How much charge puts BH⁵⁺'s 1sσ level at −18?

An electron in ℝ³ has H = −½Δ − λ(5/r_A + 1/r_B) in atomic units, with A and B fixed 0.25 apart. 1sσ is the lowest level with axial angular momentum 0. We enclose the coupling λ at which its energy is −18.

Bounds are rounded outwards (lower ones down, upper ones up), and the denominator ⟨P·WP⟩ is rounded down. Gaps come from the printed bounds.

Put ξ = (r_A+r_B)/0.25, η = (r_B−r_A)/0.25 and ψ = e^(−0.75ξ)P(ξ,η). Times 2r_Ar_B, the equation becomes LP = λWP, with W = 1.5ξ + η ≥ 0.5 and
LP = −(ξ²−1)(P_ξξ − 1.5P_ξ) − 2ξ(P_ξ − 0.75P) − (1−η²)(P_ηη − 0.5625P) + 2ηP_η.
L is symmetric for the weight e^(−1.5ξ), under which ξ and η are independent, with ⟨ξ⟩ = 5/3, ⟨ξ²⟩ = 29/9, ⟨η²⟩ = 1/3, ⟨η⁴⟩ = 1/5, ⟨η⁶⟩ = 1/7, ⟨η⁸⟩ = 1/9 and ⟨η¹⁰⟩ = 1/11.

λ is the lowest eigenvalue of this problem, and Temple's bound needs a floor ρ under the second. The values of 1/λ are the eigenvalues of the attraction relative to −½Δ + 18. For one charge Z they are (1/6)Z times 1 (once), 1/2, 1/3, …, from hydrogen's levels at m = 0. By Weyl's inequality, the sum's second is at most A's second plus B's first. So 1/λ₂ ≤ (5/6)(1/2) + (1/6)(1), and ρ = 12/7 will do. Adding the two top ones already gives λ ≥ 1.

L acts as
L(1) = 0.5625 + 1.5ξ − 0.5625η²,
L(η) = 2.5625η + 1.5ξη − 0.5625η³,
L(η²) = −2 + 6.5625η² + 1.5ξη² − 0.5625η⁴,
L(η³) = −6η + 12.5625η³ + 1.5ξη³ − 0.5625η⁵,
so P = 18 + 10η + 4η² + η³ has LP = 2.125 + 27ξ + 19.625η + 15ξη + 16.125η² + 6ξη² + 6.9375η³ + 1.5ξη³ − 2.25η⁴ − 0.5625η⁵ and WP = 27ξ + 18η + 15ξη + 10η² + 6ξη² + 4η³ + 1.5ξη³ + η⁴.
Then ⟨P·LP⟩/⟨P·WP⟩ ≈ 1256.380/1176.033, the mean, is between 1.06831 and 1.06833, so λ ≤ 1.06833. The residual f = LP − 1.07WP is
2.125 − 1.89ξ + 0.365η − 1.05ξη + 5.425η² − 0.42ξη² + 2.6575η³ − 0.105ξη³ − 3.32η⁴ − 0.5625η⁵.
Averaged over η, f² is about 12.42 − 14.75ξ + 4.550ξ², and its exact coefficients give ⟨f²⟩ ≤ 2.50. The variance is at most ⟨f²/W⟩/⟨P·WP⟩, and W ≥ 0.5 puts that under 2.50/(0.5×1176.033) ≤ 0.00426. Temple's bound, mean − variance/(ρ − mean), is λ ≥ 1.06831 − 0.00426/(12/7 − 1.06833) ≥ 1.0617.

Goerisch's device recovers what W ≥ 0.5 wastes: for any polynomial w, ⟨f²/W⟩ ≤ 2⟨fw⟩ − ⟨Ww²⟩ + ⟨(f−Ww)²⟩/0.5. From 5.00 at w = 0, the best w of degrees (0,1) in ξ and η gives 4.13 (λ ≥ 1.06287), (1,2) gives 1.42 (λ ≥ 1.06644), (1,4) gives 1.30 (λ ≥ 1.06659), (2,6) gives 0.903 (λ ≥ 1.06712) and (4,8) gives 0.782 (λ ≥ 1.06728).

At w = 0, dropping any term but the 18 from 18 + 10η + 4η² + η³ leaves [0.45, 1.15] without 10η, [0.93, 1.08] without 4η² and [1.053, 1.069] without η³.

Lehmann's method maximizes Temple's bound over all P of given degrees in ξ and η, still with ρ = 12/7. The small w has the same degrees as P, and the large w, which the gap refers to, one more in ξ and two more in η. Each row raises whichever degree turns out to help more.
degrees | λ ≥ (small w) | λ ≥ (large w) | λ ≤ | gap/λ | time
(0,0) | 0.516 | 0.954 | 1.150 | 18% | 1 ms
(0,1) | 0.988 | 1.048 | 1.075 | 2.5% | 2 ms
(0,2) | 1.0595 | 1.0656 | 1.0685 | 0.27% | 3 ms
(0,3) | 1.0638 | 1.0669 | 1.0683 | 0.13% | 4 ms
(1,3) | 1.06731 | 1.06771 | 1.06794 | 0.022% | 10 ms
(2,3) | 1.067728 | 1.067848 | 1.067916 | 0.0064% | 20 ms
(3,3) | 1.067803 | 1.067874 | 1.067914 | 0.0037% | 40 ms
(3,4) | 1.0678879 | 1.0679016 | 1.0679111 | 0.00089% | 60 ms
(4,4) | 1.0679040 | 1.0679079 | 1.0679108 | 0.00027% | 0.1 s

By scaling, charges 5 and 1 at the distance 0.25λ have the energy (−18)/λ². By the virial theorem, distance times energy falls as they part, so BH⁵⁺ at 0.25 has 1sσ above (−18)/1.067907 ≥ −16.86.